Four charged spinless bosons on a sphere around a monopole

Four charged spinless bosons move on a continuous sphere of radius R = 0.5 bohr, pierced evenly by two flux quanta (all Landau levels, no Zeeman term). In units of R and ħ²/mR², and with kinetic momenta π, H = Σ½πᵢ² + ΣV over six pairs, with V = 0.5/r along the chord r. E is the lowest level with L = 5.

Bounds are rounded outwards (lower ones down, upper ones up). Gaps come from the printed numbers.

Shells l = 1, 2, 3, 4, … have energies 0.5, 2.5, 5.5, 9.5, … This symmetry first occurs in the configuration (1)³(2), and has 1, 1, 1, 2, 4, 1, 7, … multiplets at kinetic energies 4, 6, 7, 8, 9, 10, 11, … So r ≤ 2 gives E ≥ 4 + 6 × 0.25 = 5.5.

In Legendre polynomials 1/r = ΣPₖ and r = 4/3 − (4/5)P₁ − (4/21)P₂ − (4/45)P₃ − … By exchange symmetry and angular momentum J, that state and the first of some other symmetries have these numbers of pairs.
pair | J | ⟨1/r⟩ = ⟨P₀⟩ + ⟨P₁⟩ + … | ⟨r⟩ | L = 5 | L = 4 | L = 2 | L = 0
(1)², symmetric | 0 | 1 − 1/2 + 1/10 = 3/5 | 12/7 | 0 | 0 | 7/3 | 10/3
(1)², symmetric | 2 | 1 + 1/4 + 1/100 = 63/50 | 198/175 | 3 | 6 | 11/3 | 8/3
(1)(2), symmetric | 3 | 1 + 7/15 + 3/35 + 1/245 = 1144/735 | 416/441 | 3 | 0 | 0 | 0
For L = 5, first order is 4 + 0.5 × (3.7800 + 4.6694), so E ≤ 8.225. Bazley's V ≥ Π(ΠV⁻¹Π)⁻¹Π, with Π projecting on this configuration, puts 1/⟨r⟩ for ⟨1/r⟩, giving 4 + 0.5 × (2.6515 + 3.1803) ≈ 6.916, but the untouched levels start at 6, so only that much is proved.

Projecting V + c on all products under a kinetic cut leaves the others above cut − 6c. For example 1/(V + 3.8) ≈ 0.235 − 0.0217P₁ − 0.0177P₂ − 0.0149P₃ − … Against Rayleigh–Ritz there, relative to the Coulomb shift 3.75:
cut | multiplets | c | lower | upper | gap | time
7 | 2 | 0 | 6.992 | 7.968 | 26% | 6 ms
9 | 5 | 0.2 | 7.255 | 7.839 | 16% | 10 ms
12 | 17 | 0.7 | 7.442 | 7.796 | 9.4% | 30 ms
15 | 35 | 1.2 | 7.513 | 7.778 | 7.1% | 50 ms
19 | 82 | 1.8 | 7.562 | 7.765 | 5.4% | 0.12 s
24 | 172 | 2.7 | 7.597 | 7.758 | 4.3% | 0.34 s
31 | 363 | 3.8 | 7.623 | 7.753 | 3.5% | 1.4 s
At the last cut c = 0 would give 7.515. Altogether 7.623 ≤ E ≤ 7.753. In the trial state's main configurations, the projected (and trial) state has weight 0.893 (0.873) in (1)³(2), 0.070 (0.079) in (1)²(2)², 0.026 (0.031) in (1)³(3), 0.005 (0.005) in (1)(2)³ and 0.003 (0.004) in (1)²(2)(3), and its pairs average P₁ ≈ 0.196 (0.183), P₂ ≈ −0.020 (−0.026) and P₃ ≈ −0.015 (−0.018).

The same method encloses those other symmetries' lowest levels.
symmetry | first in | first order | lowest level | against E
L = 4 | (1)⁴ | 2 + 0.5 × (7.5600) ≈ 5.780 | [5.24, 5.36] | 2.263 to 2.513 below
L = 2 | (1)⁴ | 2 + 0.5 × (1.4000 + 4.6200) ≈ 5.010 | [4.739, 4.819] | 2.804 to 3.014 below
L = 0 | (1)⁴ | 2 + 0.5 × (2.0000 + 3.3600) ≈ 4.680 | [4.532, 4.601] | 3.022 to 3.221 below